The spinless Salpeter equation for two quarks of mass 0.5 GeV in the Cornell potential

In the continuum in three dimensions (ħ = c = 1, r in GeV⁻¹), H = 2√(p² + 0.25) + V(r), with V = −0.6/r + 0.15r. Bound the lowest level E for ℓ = 0, 1 and 3. Gaps are relative to the kinetic energy, without the rest mass.

Bounds are rounded outwards (lower ones down, upper ones up). Gaps and other percentages come from the printed numbers.

Two local substitutes for the root give lower bounds. One is Herbst's inequality, which in the sector ℓ is |p| ≥ C/r with C = 2Γ(ℓ/2 + 1)²/Γ(ℓ/2 + ½)². It's applied after √(p² + 0.25) ≥ s|p| + 0.5√(1 − s²) for any s in [0, 1]. The other uses that the square root is operator monotone: for any φ(r), 0.25 + p² ≥ M = 0.25 + φ′ + (2ℓ + 2)φ/r − φ², so H ≥ V + 2√M if M ≥ 0. From above, the root lies below each tangent (0.25 + p² + μ²)/(2μ), which gives a Schrödinger operator, and Ritz's method can take it exactly in momentum space. All bounds are proved in interval arithmetic. Brackets show the gap to the best bound on the other side.

For ℓ = 0, where the kinetic energy is about 0.461 (uncertified):
- With C = 2/π and s = 0.69, V + 1.38C/r ≥ 0.4088, with its minimum at r ≈ 1.4, and the mass adds about 0.7238, so E ≥ 1.132 (78%).
- φ = 0.5/r gives M = 0.25/r² + 0.25 and E ≥ 0.962 (115%), tightest at r ≈ 0.93.
- φ = 0.29/r + 0.5r/√(4 + r²) gives M = 0.2059/r² + 0.25 + 1.21/√(4 + r²) − 0.25r²/(4 + r²) − 0.5r²/(4 + r²)^(3/2) and E ≥ 1.415 (16%), tightest at r ≈ 3.0.
- φ = 0.17/r + 0.5r/√(4 + r²) + 0.4r e^(−2r) gives M = 0.1411/r² + 0.25 + 1.33/√(4 + r²) − 0.25r²/(4 + r²) − 0.5r²/(4 + r²)^(3/2) + 1.064e^(−2r) − 0.8r e^(−2r) − 0.4r²e^(−2r)/√(4 + r²) − 0.16r²e^(−4r) and E ≥ 1.444 (10%), tightest at r ≈ 0.41 and 2.3.
- The best φ solves a Klein–Gordon problem: a validated node count shows 0.25 + p² ≥ max(1.469 − V, 0)²/4, so E ≥ 1.469 (4.7%).
- The nonrelativistic tangent μ = 0.5 adds 1 to the level of p²/0.5 + V, at most 0.6021, so E ≤ 1.603 (29%).
- The tangent μ = 0.71 adds about 1.0621 to the level of p²/0.71 + V, at most 0.4759, so E ≤ 1.538 (15%).
- The radial function e^(−0.59r) has ⟨V⟩ = 807/29500 ≈ 0.0274 and ⟨p²⟩ = 0.3481, so Jensen's inequality would put its kinetic term below 1.5468. Its momentum density, ∝ p²/(p² + 0.3481)⁴, gives about 1.4668, so E ≤ 1.495 (5.6%).
- Polynomials of 4, 6 and 8 terms times e^(−1.2r) give E ≤ 1.49199, 1.49077 and 1.49064 (1.3 s).
So 1.469 ≤ E ≤ 1.49064, a gap of 4.7%. The last Ritz step gained 0.60% of that.

For ℓ = 1, where the kinetic energy is about 0.491 (uncertified):
- With C = π/2 and s = 0.7, V + 1.4C/r ≥ 0.9795, with its minimum at r ≈ 3.3, and the mass adds about 0.7141, so E ≥ 1.693 (51%).
- φ = 1.5/r gives M = 2.25/r² + 0.25 and E ≥ 1.662 (58%), tightest at r ≈ 3.1.
- φ = 0.24/r + 0.169r e^(−0.1r) gives M = 0.6624/r² + 0.25 + 0.76388e^(−0.1r) − 0.0169r e^(−0.1r) − 0.028561r²e^(−0.2r) and E ≥ 1.934 (2.3%), tightest at r ≈ 2.3 and 5.5.
- φ = 0.224/r + 0.1691r e^(−0.1r) − 0.549e^(−2r) gives M = 0.621824/r² + 0.25 + 0.7697432e^(−0.1r) − 0.01691r e^(−0.1r) − 0.02859481r²e^(−0.2r) − 1.950048e^(−2r)/r + 1.098e^(−2r) + 0.1856718r e^(−2.1r) − 0.301401e^(−4r) and E ≥ 1.9373 (1.6%), tightest at r ≈ 0.73, 2.4 and 5.4.
- The best φ gives E ≥ 1.9402 (1.1%).
- The nonrelativistic tangent μ = 0.5 adds 1 to the level of p²/0.5 + V, at most 1.06181, so E ≤ 2.0619 (25%).
- The tangent μ = 0.74 adds about 1.07784 to the level of p²/0.74 + V, at most 0.89520, so E ≤ 1.9731 (6.7%).
- The radial function r e^(−0.6r) has ⟨V⟩ ≈ 0.44500 and ⟨p²⟩ = 0.36, so Jensen's inequality would put its kinetic term below 1.56205. Its momentum density, ∝ p⁴/(p² + 0.36)⁶, gives about 1.51040, so E ≤ 1.9554 (3.1%).
- Polynomials of 4, 6 and 8 terms times r e^(−1.2r) give E ≤ 1.946465, 1.945394 and 1.945391 (1.6 s).
So 1.9402 ≤ E ≤ 1.945391, a gap of 1.1%. The last Ritz step gained under 0.1% of that.

For ℓ = 3, where the kinetic energy is about 0.673 (uncertified):
- With C = 9π/8 and s = 0.78, V + 1.56C/r ≥ 1.717, with its minimum at r ≈ 5.7, and the mass adds about 0.6258, so E ≥ 2.342 (28%).
- φ = 3/r gives M = 12/r² + 0.25 and E ≥ 2.323 (30%), tightest at r ≈ 5.6.
- φ = 0.17/r + 13.4r/(100 + r²) gives M = 1.1611/r² + 0.25 + 116.044/(100 + r²) − 206.36r²/(100 + r²)² and E ≥ 2.509 (2.8%), tightest at r ≈ 6.9.
- φ = 0.24/r + 7.7r/(100 + r²) + 0.0547r e^(−0.05r) gives M = 1.6224/r² + 0.25 + 0.466044e^(−0.05r) − 0.002735r e^(−0.05r) − 0.00299209r²e^(−0.1r) + 65.604/(100 + r²) − 0.84238r²e^(−0.05r)/(100 + r²) − 74.69r²/(100 + r²)² and E ≥ 2.5204 (1.1%), tightest at r ≈ 3.3 and 6.8.
- The best φ gives E ≥ 2.5251 (0.44%).
- The nonrelativistic tangent μ = 0.5 adds 1 to the level of p²/0.5 + V, at most 1.71495, so E ≤ 2.7150 (28%).
- The tangent μ = 0.84 adds about 1.13762 to the level of p²/0.84 + V, at most 1.41374, so E ≤ 2.5514 (3.9%).
- The radial function r³ e^(−0.7r) has ⟨V⟩ = 1203/1400 ≈ 0.85929 and ⟨p²⟩ = 0.49, so Jensen's inequality would put its kinetic term below 1.72047. Its momentum density, ∝ p⁸/(p² + 0.49)¹⁰, gives about 1.68009, so E ≤ 2.5394 (2.1%).
- Polynomials of 4, 6 and 8 terms times r³ e^(−r) give E ≤ 2.528114, 2.528045 and 2.528045 (1.5 s).
So 2.5251 ≤ E ≤ 2.528045, a gap of 0.44%. The last Ritz step gained under 0.1% of that.

The step from ℓ = 0 to ℓ = 1 is therefore between 0.449 and 0.477 GeV.